A strict-correlation bound on the ground state of two electrons hopping on 5 sites of a square lattice

A finite lattice model has two spin-polarized electrons, at most one per site. The sites are A (0,0), B (1,0), C (0,1), D (1,1), E (0,2):

  A B
  C D
  E

The Coulomb pair energy 60/r is rounded to w = 60, 42, 30, 27 at squared distances r² = 1, 2, 4, 5. An attraction −w to each of A and C (−90 on the site itself) gives the rounded site energies v = A −150, B −102, C −150, D −102, E −90. With n_i counting the particles on site i, the Hamiltonian is Ĥ = T + Σ v_i n_i + W, where W is the total repulsion and T hops with amplitude −t = −15 along the bonds AB, AC, BD, CD, CE. E₀ is its lowest eigenvalue.

Bounds are rounded outwards (lower ones down, upper ones up). Gaps come from the printed numbers.

The pair energies are
   B  C  D  E
A 60 60 42 30
B    42 60 27
C       60 60
D          42

Upper bounds. Without hopping, the best configuration (list of occupied sites) is AC, with repulsion 60 and site energy −300, so E₀ ≤ −240. A trial vector from diagonalizing 10 states gives E₀ ≤ −256.996, with ⟨n⟩ = A 0.86, B 0.13, C 0.80, D 0.09, E 0.12. Gaps are relative to the 16.996 that hopping gains.

Lower bounds. For any potential u, Ĥ = (T + Σ (v_i + u_i) n_i) + (W − Σ u_i n_i). The first part describes free fermions, and is at least the sum of its lowest filled levels, which are rounded down here. The second is classical, and is at least its minimum over the 10 configurations.
1. Take u = 0. The filled levels sum to −170.651 − 141.211 = −311.862. The classical minimum is 27, at BE. So E₀ ≥ −284.862 (gap 164%).
2. Take u = −v, which leaves bare hopping. The filled levels sum to −32.037 − 9.933 = −41.970. The classical minimum is 60 − 300 = −240, at AC. So E₀ ≥ −281.970 (gap 147%).
3. Take the mean field of the trial occupations, Σ_{j≠i} w_ij ⟨n_j⟩, rounded and shifted: u = (0, 31, 7, 34, 18). The filled levels sum to −165.652 − 135.921 = −301.573. The classical minimum is 27 − 49 = −22, at BE. So E₀ ≥ −323.573 (gap 392%).
4. Maximize over u, which is Kohn–Sham theory with the strictly correlated functional, and round: u = (18, 0, 36, 18, 6). The filled levels sum to −147.498 − 116.193 = −263.691. The classical minimum is 60 − 54 = 6, at AC (tied with AD, AE, BC and CD). So E₀ ≥ −257.691 (gap 4.1%).

Before u is rounded, mixtures of the free ground states and of the classical minima share one density, A 0.83, B 0.17, C 0.79, D 0.09, E 0.13 (uncertified; rounding makes them total 2.01). The determinant of the filled levels is itself a trial state, with energy at most −256.6. The gap of 0.695 has two sources: the trial vector lies 0.198 above step 4's sum of levels and 0.497 above its classical minimum. Seven of the vector's likeliest configurations are
configuration | repulsion W | Σu | W − Σu above its minimum | probability
AC | 60 | 54 | 0 | 0.682
BC | 42 | 36 | 0 | 0.113
AE | 30 | 24 | 0 | 0.103
AD | 42 | 36 | 0 | 0.078
BE | 27 | 6 | 15 | 0.012
BD | 60 | 18 | 36 | 0.0067
CE | 60 | 42 | 12 | 0.0046

Changing the hopping, with u optimized anew and each gap relative to that hopping's gain:
t | E₀ ≥, with u = 0 | E₀ ≥, best u | E₀ ≤ | gap
1 | −273.1 | −240.0998396 | −240.0997917 | 0.048%
3 | −273.6 | −240.88728 | −240.88375 | 0.40%
10 | −278.6 | −248.783 | −248.547 | 2.8%
15 | −284.9 | −257.691 | −256.996 | 4.1%
30 | −312.3 | −291.79 | −289.12 | 5.4%
100 | −492.6 | −479.70 | −474.61 | 2.2%